Band bottom of a hexagonal array of dots and antidots with space group P6/mmm

A particle in the infinite continuum has H = −∇²/(4π²) + V. The cell is spanned by two unit vectors 120° apart and a perpendicular one of length 1.6. With centres in fractional coordinates, V = −0.6 in balls of radius 0.26 centred at (1/3, 2/3, 1/4), (1/3, 2/3, 3/4), (2/3, 1/3, 1/4) and (2/3, 1/3, 3/4); V = 0.6 in balls of radius 0.13 centred at (0, 1/2, 0), (1/2, 0, 0) and (1/2, 1/2, 0); and V = 0 elsewhere. Bound its least energy E₀.

Bounds are rounded outwards (lower ones down, upper ones up), and each term in a sum's upper bound is rounded up. Percentage widths come from the printed numbers.

The balls fill f = 4×(4π/3)×0.26³/(1.6×√3/2) ≈ 0.21253 and 3×(4π/3)×0.13³/(1.6×√3/2) ≈ 0.019925 of the cell. So ⟨V⟩ ≈ −0.115563, its variance is σ² ≈ 0.07033, and −0.6 ≤ E₀ ≤ −0.1155. Wave vectors are listed in the reciprocal basis, so exp(2πi G·r) is periodic for integers G = (h, j, l), and |G|² = (4/3)[h² + hj + j² + (75/256)l²]. The ground state is periodic, and every wave but the constant has kinetic energy t = |G|² ≥ 0.390625. Temple's bound fails, since 0.390625 − 0.6 doesn't exceed ⟨V⟩. Capping all those t at 0.390625 lowers H to 0.390625 + V minus 0.390625 times the projector on the constant. So E is a lower bound if 0.390625 + V − E is positive, with harmonic mean at least 0.390625. At E = −0.3503 that mean is 1/(0.21253/0.140925 + 0.019925/1.340925 + 0.767545/0.740925) ≈ 0.39079.

The Fourier coefficients are V(G) = Σ V f F S, where F = 3(sin x − x cos x)/x³ at x = 2π|G| × radius, and S is the mean of exp(−2πi G·r) over the centres. Let w sum |V(G)|² over a set of equivalent G, so that by Parseval the w total σ². Off the constant, H ≥ t − 0.6, so by the Schur complement any E below −0.209375 with Σ w/(t − 0.6 − E) ≤ ⟨V⟩ − E is a lower bound. Try E = −0.2138, with F and w calculated from unrounded values:

G | count | t | x | F | S | w | w/(t − 0.3862) ≤
(0, 0, 1) | 2 | 25/64 | 1.02, 0.51 | 0.900, 0.974 | 0, 1 | 0.00027126 | 0.06131
(1, 0, 0) | 6 | 4/3 | 1.89, 0.94 | 0.687, 0.914 | −0.5, −0.333 | 0.0096627 | 0.01021
(0, 0, 2) | 2 | 1.5625 | 2.04, 1.02 | 0.641, 0.900 | −1, 1 | 0.017088 | 0.01453
(1, 0, 1) | 12 | 331/192 | 2.14, 1.07 | 0.609, 0.890 | 0, −0.333 | 0.0001508 | 0.00012
(1, 0, 2) | 12 | 139/48 | 2.78, 1.39 | 0.412, 0.820 | 0.5, −0.333 | 0.010490 | 0.00418
(0, 0, 3) | 2 | 225/64 | 3.06, 1.53 | 0.327, 0.784 | 0, 1 | 0.0001758 | 0.00006
(1, 1, 0) | 6 | 4 | 3.27, 1.63 | 0.268, 0.757 | 1, −0.333 | 0.0083017 | 0.00230
(1, 1, 1) | 12 | 281/64 | 3.42, 1.71 | 0.225, 0.736 | 0, −0.333 | 0.0001033 | 0.00003

The remaining 0.02409, or 34% of σ², has t ≥ 931/192 and adds at most 0.00540. The total, 0.09814, is under ⟨V⟩ − E ≥ 0.09823, so E₀ ≥ −0.2138, which beats −0.3503.

Now keep all waves below t = Λ, and write [g] for a function's matrix in them. Schur's bound subtracts ([V²] − [V]²)/(Λ − 0.6 − E) from [V]. Capping the kinetic energy at Λ replaces [V] by [1/(Λ + V − E)]⁻¹ − Λ + E, since a positive g is at least [1/g]⁻¹. Either way, E is a lower bound if t plus that matrix has no eigenvalue below E.

waves | Λ | Ritz (upper) | Schur | capped | width/(⟨V⟩ − E₀) | time
1 | 0.391 | −0.11 | −0.44 | −0.36 | 865% | 5 ms
23 | 2.90 | −0.135 | −0.157 | −0.154 | 66% | 7 ms
43 | 4.39 | −0.1426 | −0.1499 | −0.1492 | 23% | 11 ms
135 | 8.85 | −0.1437 | −0.1464 | −0.1463 | 9.0% | 36 ms
391 | 52/3 | −0.14430 | −0.14519 | −0.14517 | 3.0% | 0.3 s
989 | 31.1 | −0.14447 | −0.14484 | −0.14484 | 1.3% | 2.8 s

So −0.14484 ≤ E₀ ≤ −0.14447. The table's percentages take ⟨V⟩ − E₀ as 0.028907. From 135 waves on, the width falls about as Λ^−1.6. The Ritz state has kinetic energy 0.032, and 31% and 1.3% of its weight in the two sets of balls, which fill 21% and 2.0%.

Second-order perturbation theory has Σw/t ≈ 0.000694 + 0.007247 + 0.010936 + 0.000087 + 0.003622 + 0.000050 + 0.002075 + 0.000024, plus at most 0.00497. Its energy, in [−0.1453, −0.1402], isn't placed on either side of E₀ by these bounds.

At other strengths:

V scaled by | ⟨V⟩ | capped, one wave | E₀ from 391 waves
−1 | 0.1156 | −0.2269 | [0.09111, 0.09178]
0.25 | −0.0289 | −0.0421 | [−0.03062, −0.03056]
1 | −0.1156 | −0.3503 | [−0.14517, −0.14430]
4 | −0.4623 | −2.1040 | [−1.009, −0.991]